Weighted clusters for the spin-1/2 ring-exchange model on the line graph of the prismatic pentagonal lattice, J = (1, 1, 1, 1, 1), K = 0.5

Spins 1/2 sit on the infinite line graph of the prismatic pentagonal lattice (a site on each of its bonds, with two sites joined if those bonds meet). Its 2D cell has five sites (A, B1, B2, C1, C2), and C1(−1,1) is C1 shifted by (−1,1) cells. Each cell's twelve bonds form five symmetry classes:
class 1, J₁ = 1: B1–C1(−1,1), B1–C2(0,1), B2–C1, B2–C2 (making chains)
class 2, J₂ = 1: C1–C2, C1–C2(1,0) (making chains)
class 3, J₃ = 1: A–B1, A–B1(−1,0), A–B2, A–B2(−1,0) (making one-dimensional strands)
class 4, J₄ = 1: B1–B2 (making dimers)
class 5, J₅ = 1: A–A(1,0) (making chains)
H = Σ J Sᵢ·Sⱼ + K Σ R counts each bond once, with K = 0.5 and ħ = 1. Each cell has a term R on the rings A–A(1,0)–B1–B2 and A–A(1,0)–B2–B1. It is the cyclic permutation of the four spins plus its inverse. Bound the ground-state energy per site, e.

Bounds are rounded outwards (lower ones down, upper ones up). Unless stated otherwise, gaps and percentages come from the printed numbers.

Let c₁, c₂, c₃, c₄, c₅ be the means of ⟨S·S⟩ over each class and r that of ⟨R⟩ over the rings. Then e = 0.8 c₁ + 0.4 c₂ + 0.8 c₃ + 0.2 c₄ + 0.2 c₅ + 0.2 r. One bond has S·S = −3/4, 1/4 at total spin 0, 1, with levels −0.75, 0.25. R lies between −2 and 2. Term by term, e ≥ −(12/5) × 0.75 − (2/5) × 1 = −2.2000.

Any state bounds e from above. These repeat a unit along the given cell vectors, perhaps with commuting or disjoint gates on top, so that interval arithmetic can evaluate them on the infinite lattice.
optimized unit | repeated by | e ≤
ten unentangled spins | (2,0) (1,−1) | −0.3 + 10⁻⁶
one 15-site cluster | (2,−1) (1,1) | −0.5509
one 16-site and one 4-site cluster joined by three 4-site, one 3-site and one 2-site gate | (3,1) (1,−1) | −0.5675

For Anderson's cluster bound, spread one cell's total couplings, 4 for c₁, 2 for c₂, 4 for c₃, 1 for c₄, 1 for c₅ and 1 for r, over the matching terms in a cluster, to make an operator W. Averaged over its symmetry copies, ⟨W⟩ = 5e in the ground state, so e ≥ λ/5 for its lowest eigenvalue λ. The weights can be tuned, and other terms added with weights that cancel over equivalent places, since neither changes that average. These are five of 37 clusters tried with tuned weights, each the best trade-off of bound and simplicity in its size range, except IV, picked as a weaker contrast:
I, a class-1 bond with five of its six neighbours and one further site: B1, C1(−1,1), A, A(1,0), B2, C2(0,1), C2(−1,1), B1(−1,0)
II, A with its six neighbours and three further sites: A, B1(−1,0), B2(−1,0), A(−1,0), B1, B2, A(1,0), C1(−1,0), C2, C1
III, a pentagon with its seven neighbours and one further site: A, B2, C2, C1(−1,0), B2(−1,0), B1(0,−1), B2(0,−1), B1, B1(−1,0), A(1,0), A(−1,0), C1, C2(−1,0)
IV, A with its six neighbours and six further sites: A, A(1,0), A(−1,0), B1, B2, B1(−1,0), B2(−1,0), C2, C1(−1,0), C1(−1,1), C2(−1,1), B1(0,−1), B2(−1,1)
V, a tetrahedron with its ten neighbours and two further sites: A, B1, B2, A(1,0), A(−1,0), A(2,0), A(−2,0), A(3,0), B1(1,0), B1(−1,0), B2(1,0), B2(−1,0), C1, C2, C2(0,1), C1(−1,1)

The table has certified lower bounds on e, with the number of free weights in brackets. The gap is from a row's best bound to the best trial state's energy, relative to 0.6175, that state's depth below the infinite-temperature energy 0.05.
cluster | sites | bonds by class | equal weights | tuned weights | added pair terms | added four-site terms | gap | seconds
I | 8 | 3+2+5+1+1 | −0.8182 | −0.6974 (7) | −0.6966 (12) | −0.6883 (38) | 20% | 0.2
II | 10 | 3+2+8+2+2 | −0.7974 | −0.6554 (13) | −0.6541 (27) | not run | 14% | 0.3
III | 13 | 6+3+8+3+2 | −0.7356 | −0.6363 (7) | −0.6312 (16) | not run | 10% | 2
IV | 13 | 8+2+8+2+2 | −0.7539 | −0.6810 (2) | none free | not run | 18% | 1
V | 16 | 4+2+12+3+5 | −0.7417 | −0.6803 (6) | −0.6801 (11) | not run | 18% | 21
On III, tuned weights close 59% of the gap from −0.7356 and added pair terms 3.0%. The 13 sites of III beat the 16 of V by 0.0489.

Number the sites of III from 1 to 13. Each row's terms share its weight evenly.
for | terms | equal weight | mean in a ground state of that W | tuned weight
c₁ | 2–3, 4–5 | 4/3 | 0.048 | 1.86
c₁ | 2–12, 5–13 | 4/3 | −0.148 | 1.39
c₁ | 3–6, 4–6 | 4/3 | −0.252 | 0.75
c₂ | 3–4 | 2/3 | −0.094 | 0.64
c₂ | 3–12, 4–13 | 4/3 | −0.601 | 1.36
c₃ | 1–2, 1–5 | 1 | −0.301 | 1.96
c₃ | 1–8, 1–9 | 1 | −0.296 | 1.44
c₃ | 2–10, 5–11 | 1 | −0.456 | 0.51
c₃ | 8–10, 9–11 | 1 | −0.511 | 0.09
c₄ | 2–8, 5–9 | 2/3 | 0.237 | 1
c₄ | 6–7 | 1/3 | −0.526 | 0
c₅ | 1–10, 1–11 | 1 | 0.106 | 1
r | 1–10–2–8, 1–10–8–2, 11–1–5–9, 11–1–9–5 | 1 | −0.869 | 1
Equal weights let c₁ be −0.252 on 3–6 but 0.048 on the equivalent 2–3. Tuning gives these two terms the weights 0.38 and 0.93, and both means become −0.202 in a mixture of the tuned W's lowest states. For total Sᶻ = 1/2, 3/2, 5/2, 7/2, 9/2, W's lowest levels are −3.1813, −3.1806, −3.0964, −2.9107, −1.7918, and no other sector goes below the least of them. With these rounded weights, interval Cholesky factorization proves W ≥ −3.1814, so e ≥ −0.6363.

That optimum still tells apart operators that the lattice makes equivalent. Added terms equalize the sets (a), (b) and (c) in turn, each the best of up to four tried, using three of the nine further free weights.
set | added terms | mean just before its turn | weight
(a) | S·S on 2–4, 3–5 | 0.011 | 0.19
(a) | S·S on 6–12, 6–13 | −0.161 | −0.19
(b) | S·S on 2–11, 5–10 | 0.012 | 0.04
(b) | S·S on 8–11, 9–10 | −0.062 | −0.04
(c) | S·S on 1–3, 1–4 | 0.028 | 0.03
(c) | S·S on 10–12, 11–13 | −0.054 | −0.03
The 13 earlier weights are now 1.82, 1.31, 0.87, 0.77, 1.23, 1.92, 1.45, 0.49, 0.14, 1, 0, 1, 1. With this rounding, W ≥ −3.1596, so e ≥ −0.6320, a gain of 0.0043. With unrounded weights, the three steps bring 86.1%, 8.4% and 5.5% of the gain. The table's −0.6312 comes from a separate certificate, with all 16 free weights tuned to seven decimals.

The best lower bound is the table's entry for III with added pair terms, whose certificate isn't printed. So −0.6312 ≤ e ≤ −0.5675, which is 0.2675 to 0.3312 below the unentangled state's −0.3. Diagonalizing 20 sites with periods (3,−1) (1,1) gives an uncertified −0.6052.
uncertified mean | optimum of cluster III | best trial state | difference × coefficient in e
c₁ | −0.1846 | −0.0573 | 0.1018
c₂ | −0.3008 | −0.3897 | −0.0356
c₃ | −0.2654 | −0.2432 | 0.0178
c₄ | −0.0606 | −0.2261 | −0.0331
c₅ | 0.1066 | 0.1381 | 0.0063
r | −0.8003 | −0.7679 | 0.0065
The last column adds up to 0.0637, which is cluster III's gap.

Retuning cluster III, without added terms, at other values of K gives these bounds, beside some of its uncertified means:
K | e ≥ | r
−0.1 | −0.5097 | 0.35
0.1 | −0.5194 | −0.61
0.3 | −0.5742 | −0.74
0.7 | −0.7025 | −0.85
0.9 | −0.7720 | −0.89
1.3 | −0.9186 | −0.93
Used as a trial state at another K, the original ground state has energy e + (0.4 r)(K − 0.5), which can't be below that row's bound. Since e ≤ −0.5675, K = 1.3 gives r ≥ (−0.9186 + 0.5675)/0.32 ≥ −1.098 and K = 0.1 gives r ≤ (−0.5194 + 0.5675)/(−0.16) ≤ −0.300.